A particle in a heptomino

· · A · ·
B C D E F
· G · · ·

A to G are unit squares. Bound the lowest eigenvalue λ of the continuum −∇² in the lettered region, with ψ = 0 on its walls. Is the five-point finite-difference eigenvalue a bound here?

Bounds are rounded outwards (lower ones down, upper ones up). Gaps and percentages come from the printed bounds.

Enlarging the region lowers λ, so the enclosing 5×3 box gives λ ≥ π²(1/25 + 1/9) ≥ 1.491. Rounding it into a disc of the same area 7 also lowers it (Faber–Krahn), so λ ≥ 2.4048²π/7 ≥ 2.595. Along a wall-to-wall chord of length ℓ, the kinetic energy is at least π²/ℓ² per unit probability. Summed over the axis-parallel chords through a point, 1/ℓ² is 1/25 + 1/4 = 29/100 in C and D; 1/25 + 1 = 26/25 in B, E and F; 1/4 + 1 = 5/4 in A and G. So λ ≥ 29π²/100 ≥ 2.862.

The inscribed 5×1 rectangle BCDEF gives λ ≤ 26π²/25 ≤ 10.27. A better trial state mixes the normalized ground states of three rectangles, each extended by zero: u₁ on BCDEF (5×1, level 10.27), u₂ on AD (1×2, level 12.34) and u₃ on CG (1×2, level 12.34). Where they overlap, (∫uᵢuⱼ, ∫∇uᵢ·∇uⱼ) is (0.338, 0.970) for u₁u₂; (0.273, 0.785) for u₁u₃. These are rounded to the safe side, and ψ = 10u₁ + 5u₂ + 4u₃ has ∫ψ² ≥ 196.64 and ∫|∇ψ|² ≤ 1692.74, so λ ≤ 8.609.

Hersch's method gives each shared edge its own number p, and adds p∫ψ² over that edge to the energy on one side and −p∫ψ² on the other, which changes nothing in total. Each square then separates into intervals with these Robin coefficients at their ends (∞ at walls), and λ is at least the lowest square's level. The table gives each interval's two coefficients and its ground state, with rounded constants and coordinates measured within the square, and adds up the exact levels, each rounded down.

square | x ends: ground state | y ends: ground state | level ≥
A | (∞, ∞): sin(πx) | (−1.9, ∞): sinh(1.80(1−y)) | 9.86 − 3.24 = 6.62
B | (∞, −1.9): sinh(1.80x) | (∞, ∞): sin(πy) | −3.24 + 9.86 = 6.62
C | (1.9, 0): cos(1.06(1−x)) | (1.9, ∞): sin(2.27(1−y)) | 1.12 + 5.14 = 6.26
D | (0, 1.9): cos(1.06x) | (∞, 1.9): sin(2.27y) | 1.12 + 5.14 = 6.26
E | (−1.9, 1.9): exp(−1.9x) | (∞, ∞): sin(πy) | −3.61 + 9.86 = 6.25
F | (−1.9, ∞): sinh(1.80(1−x)) | (∞, ∞): sin(πy) | −3.24 + 9.86 = 6.62
G | (∞, ∞): sin(πx) | (∞, −1.9): sinh(1.80y) | 9.86 − 3.24 = 6.62

Hence λ ≥ 6.25, set by E. Subdividing tightens this. Each row below uses the optimal p on its grid for the lower bound, and Rayleigh–Ritz with piecewise biquadratic functions for the upper one. Graded parts grow as 1:3:5:… from both ends.

parts per side | numbers p | functions | lower | upper | gap/upper | time
1 | 6 | 13 | 6.34 | 7.56 | 16% | 7 ms
2 equal | 40 | 81 | 6.63 | 7.45 | 11% | 10 ms
4 equal | 192 | 385 | 6.97 | 7.38 | 5.6% | 30 ms
8 equal | 832 | 1665 | 7.16 | 7.35 | 2.6% | 90 ms
8 graded | 832 | 1665 | 7.242 | 7.328 | 1.2% | 90 ms
16 graded | 3456 | 6913 | 7.299 | 7.324 | 0.34% | 0.4 s

The certificate's 6.25 closes 76% of the gap between the chords' 2.862 and the upper bound 7.324.

On a box, the five-point Laplacian always underestimates λ. On this region it gives, in floating point:

spacing | inner points | eigenvalue | verdict
1/2 | 13 | 7.394 | too high
1/3 | 40 | 7.590 | too high
1/4 | 81 | 7.575 | too high
1/6 | 205 | 7.510 | too high
1/8 | 385 | 7.464 | too high
1/12 | 913 | 7.414 | too high
1/16 | 1665 | 7.388 | too high
1/24 | 3841 | 7.363 | too high

So it is not a lower bound here.